A donor with mass ratio 2 in a magnetic field of 4: bounding the mean inverse radius from both sides by a moment bootstrap

An electron moves at distance r from a charge 1 fixed at the origin, and at distance ρ from the z axis. Its mass is 2 along z and 1 across, so throughout, the z terms of ∇² and of products of gradients are divided by 2. A magnetic field of strength 4 is parallel to z. In the symmetric gauge, and with spin left out, it adds 4²/8 times the squared distance from the axis. E is the lowest level with angular momentum 0 about the z axis. In the crystal's effective atomic units
  H = −∇²/2 + V, with V = 2ρ² − 1/r.
Take it as known from a trial state that E ≤ 0.49124. The trial state's other means are not bounds, however. The task is to bound the mean inverse radius in the exact state, without a basis set.

The configurations are 0 ≤ ρ ≤ r. The lowest state is unique and has no nodes, so it is a function of r and ρ. With Δ = ∇²,
  |∇r|² = 1/2 + ρ²/(2r²), |∇ρ|² = 1, ∇r·∇ρ = ρ/r, Δr = 2/r − ρ²/(2r³), Δρ = 1/ρ.
The quantity to bound is the mean of O = 1/r. In the trial state, which comes from a large variational calculation, this mean is about 1.99 (computed).

Let ψ be the lowest state, ⟨X⟩ the mean of X with weight |ψ|², and g = ∇ ln ψ. For any function f, ⟨f(H − E)⟩ = 0, which after integrating by parts reads
  ⟨f|g|²/2 + f(V − E) − Δf/4⟩ = 0.
For any vector field Y, integrating by parts gives
  ⟨Y·g + div Y/2⟩ = 0,
where div(h∇v) = ∇h·∇v + hΔv. Here Y and ∇f must stay bounded near the charges, have no jumps, and grow at most like a power, so that no boundary term is left. The bootstrap keeps a few of these identities, forgets that they come from a wave function, and allows any probability distribution of the configuration and of g that satisfies them. The bound is the most extreme mean of any allowed distribution. An identity that this distribution already satisfies can't improve it alone. One that it violates may not either, if other distributions tie with it. To prove a bound, add the identities with multipliers, so that f and Y become sums, and κ multiplies the virial theorem, ⟨|g|²/2 − V′/2⟩ = 0, where V′ is the derivative of V with respect to a dilation, which multiplies each term by its degree in length. Completing the square in g gives
  ⟨f(V − E) − κV′/2 − Δf/4 + div Y/2 − |Y|²/(2(f + κ))⟩ ≤ 0, provided that f ≥ 0 and f + κ ≥ 0.
As f ≥ 0, this stays true with E raised to 0.49124. Call the function in these brackets U. Then if O + U ≥ C everywhere, ⟨O⟩ ≥ C, and if O − U ≤ C everywhere, ⟨O⟩ ≤ C. “Proved” means that this was verified rigorously for all configurations by Bernstein subdivision. Proved bounds are rounded outwards. Limits are for ε → 0⁺, and a vanishing probability can still add to a mean that is large there. The distributions are rounded, so they meet even the kept identities only to within about 3% of their terms.

Each round scans a list of 17 simple identities for single additions, taking each f with its matching Y. It also looks for groups, by adding all the identities up to some degree and, if they gain, dropping the least useful in turn. It sets aside additions that gain too little, are numerically doubtful, or would bring more than 6 new identities or 14 in all. Of the rest it keeps the one with the largest estimate of ln(old gap/new gap)/(n + 1), even if another has a better bound. Here n is the number of identities added, and the gap is to the trial state's mean of O. Any other additions shown are picked afterwards, and only if their bounds are worse and don't nearly tie. The tests on the distributions also come afterwards, and play no part in the choice.

First the lower bound. Start with (1) and (2):
  (1) f = 1: ⟨|g|²⟩/2 + 2⟨ρ²⟩ − ⟨1/r⟩ − E = 0.
  (2) Y = ∇r: ⟨∇r·g⟩ + ⟨1/r⟩ − ⟨ρ²/r³⟩/4 = 0.
These alone give nothing beyond the range of O itself (computed).

Round 1. Some of the candidate identities:
  (3) Y = ρ∇ρ: ⟨ρ∇ρ·g⟩ + 1 = 0.
  (4) The virial theorem, from ⟨[H, G]⟩ = 0 for the generator G of dilations: ⟨|g|²⟩/2 − ⟨1/r⟩/2 − 2⟨ρ²⟩ = 0.
  (5) f = r: ⟨r|g|²⟩/2 − ⟨1/r⟩/2 + ⟨ρ²/r³⟩/8 − 1 + 2⟨rρ²⟩ − E⟨r⟩ = 0.
  (6) Y = r∇r: ⟨r∇r·g⟩ + 5/4 = 0.
Adding identities to those kept so far would give (computed):
  (3): ⟨O⟩ ≥ 1.51
  (4): no gain (meaning under about 1% of what is left to gain)
  (5) and (6): no gain
Keep (3). With f = 1 and Y = 2ρ∇ρ, ⟨O⟩ ≥ 1.5 is proved.
The allowed distribution with the smallest ⟨O⟩ is about this one (computed), which no wave function has:
  probability 0.59498 at r = 0.85, ρ = 0.73 (at 59° to the axis), with g = −1.46∇ρ
  probability 0.39 at r = 0.6, ρ = 0.6 (perpendicular to the axis), with g = −1.2∇ρ
  probability 0.015 at r = 0.1, ρ = 0 (along the axis), with g = 0
  probability 0.00002 at r = 50, ρ = 50 (perpendicular to the axis), with g = −100∇ρ

Round 2. Some of the candidate identities, tested on this distribution with E = 0.49124:
  (7) f = r³: ⟨r³|g|²⟩/2 − 9⟨r⟩/4 − 3⟨ρ²/r⟩/8 − ⟨r²⟩ + 2⟨r³ρ²⟩ − E⟨r³⟩ = 0.
    Here the left side is 12500 − 2 − 0.2 − 0.6 + 12500 − 1 ≈ 25000.
  (8) Y = r³∇r: ⟨r³∇r·g⟩ + 7⟨r²⟩/4 + ⟨ρ²⟩/2 = 0.
    Here the left side is −251 + 1 + 0.3 ≈ −250.
  (5) as above.
    Here the left side is 5.71 − 0.75 + 0.15 − 1.00 + 5.71 − 0.36 ≈ 9.46.
  (6) as above.
    Here the left side is −1.01 + 1.25 ≈ 0.24.
  (9) f = ρ²: ⟨ρ²|g|²⟩/2 − 1 − ⟨ρ²/r⟩ + 2⟨ρ⁴⟩ − E⟨ρ²⟩ = 0.
    Here the left side is 250 − 1 − 0.6 + 250 − 0.2 ≈ 498.
  (10) Y = ρ²∇r: ⟨ρ²∇r·g⟩ + 2⟨ρ²/r⟩ − ⟨ρ⁴/r³⟩/4 = 0.
    Here the left side is −5.57 + 1.22 − 0.13 ≈ −4.48.
  (4) as above.
    Here the left side is 1.01 − 0.75 − 1.01 ≈ −0.75.
Adding identities to those kept so far would give (computed):
  (7) and (8): no gain
  (5) and (6): no gain
  (9) and (10): no gain
  (4): ⟨O⟩ ≥ 1.68
Keep (4). With f = 1.256, Y = 0.009∇r + 2.3ρ∇ρ and κ = −0.5, ⟨O⟩ ≥ 1.66 is proved.

Round 3. Some of the candidate identities:
  (11) Y = rρ∇ρ: ⟨rρ∇ρ·g⟩ + ⟨r⟩ + ⟨ρ²/r⟩/2 = 0.
Adding identities to those kept so far would give (computed):
  (5), (6) and (11): ⟨O⟩ ≥ 1.93
  (9) and (10): no gain
Keep (5), (6) and (11). Leaving one of them out would give, for example (computed):
  (5) and (11) alone: no gain
  (5) and (6) alone: no gain
With f = 0.951 + 1.83r, Y = (0.93 + 4.1r)∇r + (3.2rρ − 0.98ρ)∇ρ and κ = 0.01, ⟨O⟩ ≥ 1.929 is proved.
The allowed distribution with the smallest ⟨O⟩ is about this one (computed), which no wave function has:
  probability 0.38 at r = 0.65, ρ = 0 (along the axis), with g = −1.67∇r
  probability 0.35 at r = 0.99, ρ = 0.99 (perpendicular to the axis), with g = −1.8∇r − 0.781∇ρ
  probability 0.27 at r = 0.27, ρ = 0.27 (perpendicular to the axis), with g = −1.4∇r + 0.022∇ρ
  probability 0.039ε at r = 1/ε, ρ = 0 (far away, along the axis), with g = −2.24∇r

Round 4. Some of the candidate identities, tested on this distribution with E = 0.49124:
  (12) f = r²: ⟨r²|g|²⟩/2 − 5/4 − ⟨r⟩ + 2⟨r²ρ²⟩ − E⟨r²⟩ = 0.
    Here the left side tends to +∞.
  (13) Y = r²∇r: ⟨r²∇r·g⟩ + 3⟨r⟩/2 + ⟨ρ²/r⟩/4 = 0.
    Here the left side tends to −∞.
  (14) Y = ρ³∇ρ: ⟨ρ³∇ρ·g⟩ + 2⟨ρ²⟩ = 0.
    Here the left side is −0.884 + 0.725 ≈ −0.159.
  (15) f = rρ²: ⟨rρ²|g|²⟩/2 − ⟨r⟩ − 3⟨ρ²/r⟩/2 + ⟨ρ⁴/r³⟩/8 − ⟨ρ²⟩ + 2⟨rρ⁴⟩ − E⟨rρ²⟩ = 0.
    Here the left side is 1.14 − 0.71 − 0.63 + 0.05 − 0.36 + 0.67 − 0.17 ≈ −0.01.
  (16) Y = r²ρ∇ρ: ⟨r²ρ∇ρ·g⟩ + ⟨r²⟩ + ⟨ρ²⟩ = 0.
    Here the left side tends to +∞.
  (7) as above.
    Here the left side tends to +∞.
  (8) as above.
    Here the left side tends to −∞.
  (17) Y = rρ²∇r: ⟨rρ²∇r·g⟩ + 9⟨ρ²⟩/4 = 0.
    Here the left side is −0.884 + 0.816 ≈ −0.068.
  (9) as above.
    Here the left side is 1.16 − 1.00 − 0.42 + 0.68 − 0.18 ≈ 0.24.
  (10) as above.
    Here the left side is −0.912 + 0.839 − 0.105 ≈ −0.178.
Adding identities to those kept so far would give (computed):
  (7) and (8): no gain
  (12), (13), (14), (15), (16) and (17): ⟨O⟩ ≥ 1.963
  (15) and (17): no gain
  (9) and (10): ⟨O⟩ ≥ 1.933
Keep (12), (13), (14), (15), (16) and (17). Leaving one of them out would give, for example (computed):
  (12), (13), (14), (15) and (16) alone: ⟨O⟩ ≥ 1.950
  (12), (13), (14), (15) and (17) alone: ⟨O⟩ ≥ 1.956
With f = 0.3898 + 2.97r + 0.75r² + 0.07rρ², Y = (1.29 + 6.23r + 1.8r² + 1.5rρ²)∇r + (−1.472ρ + 2.6rρ + 1.5r²ρ − 0.8ρ³)∇ρ and κ = 0.82, ⟨O⟩ ≥ 1.962 is proved.

Now the upper bound. Start with (1) and (2).
With f = 0.9 and Y = 2.6∇r, ⟨O⟩ ≤ 3.89 is proved.
The allowed distribution with the largest ⟨O⟩ is about this one (computed), which no wave function has:
  probability 1 at r = 0.257, ρ = 0.257 (perpendicular to the axis), with g = −2.89∇r

Round 1. Some of the candidate identities, tested on this distribution with E = 0.49124:
  (7) as above.
    Here the left side is 0.071 − 0.578 − 0.096 − 0.066 + 0.002 − 0.008 ≈ −0.675.
  (8) as above.
    Here the left side is −0.049 + 0.116 + 0.033 ≈ 0.100.
  (9) as above.
    Here the left side is 0.28 − 1.00 − 0.26 + 0.009 − 0.03 ≈ −1.00.
  (10) as above.
    Here the left side is −0.191 + 0.514 − 0.064 ≈ 0.259.
  (5) as above.
    Here the left side is 1.07 − 1.95 + 0.49 − 1.00 + 0.03 − 0.13 ≈ −1.49.
  (6) as above.
    Here the left side is −0.74 + 1.25 ≈ 0.51.
  (4) as above.
    Here the left side is 4.18 − 1.95 − 0.13 ≈ 2.10.
Adding identities to those kept so far would give (computed):
  (7) and (8): no gain
  (9) and (10): ⟨O⟩ ≤ 3.69
  (5) and (6): no gain
  (4): ⟨O⟩ ≤ 2.96
Keep (4). With f = 0.5, Y = 2.34∇r and κ = 0.5, ⟨O⟩ ≤ 2.99 is proved.

Round 2. Adding identities to those kept so far would give (computed):
  (9) and (10): ⟨O⟩ ≤ 2.95
  (3), (5), (9), (10) and (11): ⟨O⟩ ≤ 2.62
  (5) and (6): no gain
Keep (3), (5), (9), (10) and (11). Leaving one of them out would give, for example (computed):
  (3), (5), (9) and (11) alone: ⟨O⟩ ≤ 2.85
  (3), (5), (9) and (10) alone: ⟨O⟩ ≤ 2.83
With f = 0.04 + 0.25r + 0.7ρ², Y = (2.7 + 3ρ²)∇r + (0.5rρ − 1.67ρ)∇ρ and κ = 1.1, ⟨O⟩ ≤ 2.66 is proved.

Round 3. Adding identities to those kept so far would give (computed):
  (6): ⟨O⟩ ≤ 2.61
  (15) and (17): ⟨O⟩ ≤ 2.61
  (12) and (13): no gain
  (7) and (8): no gain
  (6), (12) and (16): ⟨O⟩ ≤ 2.32
Keep (6), (12) and (16). Leaving one of them out would give, for example (computed):
  (12) and (16) alone: ⟨O⟩ ≤ 2.45
  (6) and (12) alone: ⟨O⟩ ≤ 2.61
With f = 0.14 − 0.84r + 1.4r² + 0.2ρ², Y = (1.8 + 2.6r + 0.2ρ²)∇r + (−2.9ρ + 0.01rρ + 2.7r²ρ)∇ρ and κ = 1.03, ⟨O⟩ ≤ 2.34 is proved.
One more round was tried, but did not end in a better proved bound.

Together, 1.962 ≤ ⟨O⟩ ≤ 2.34.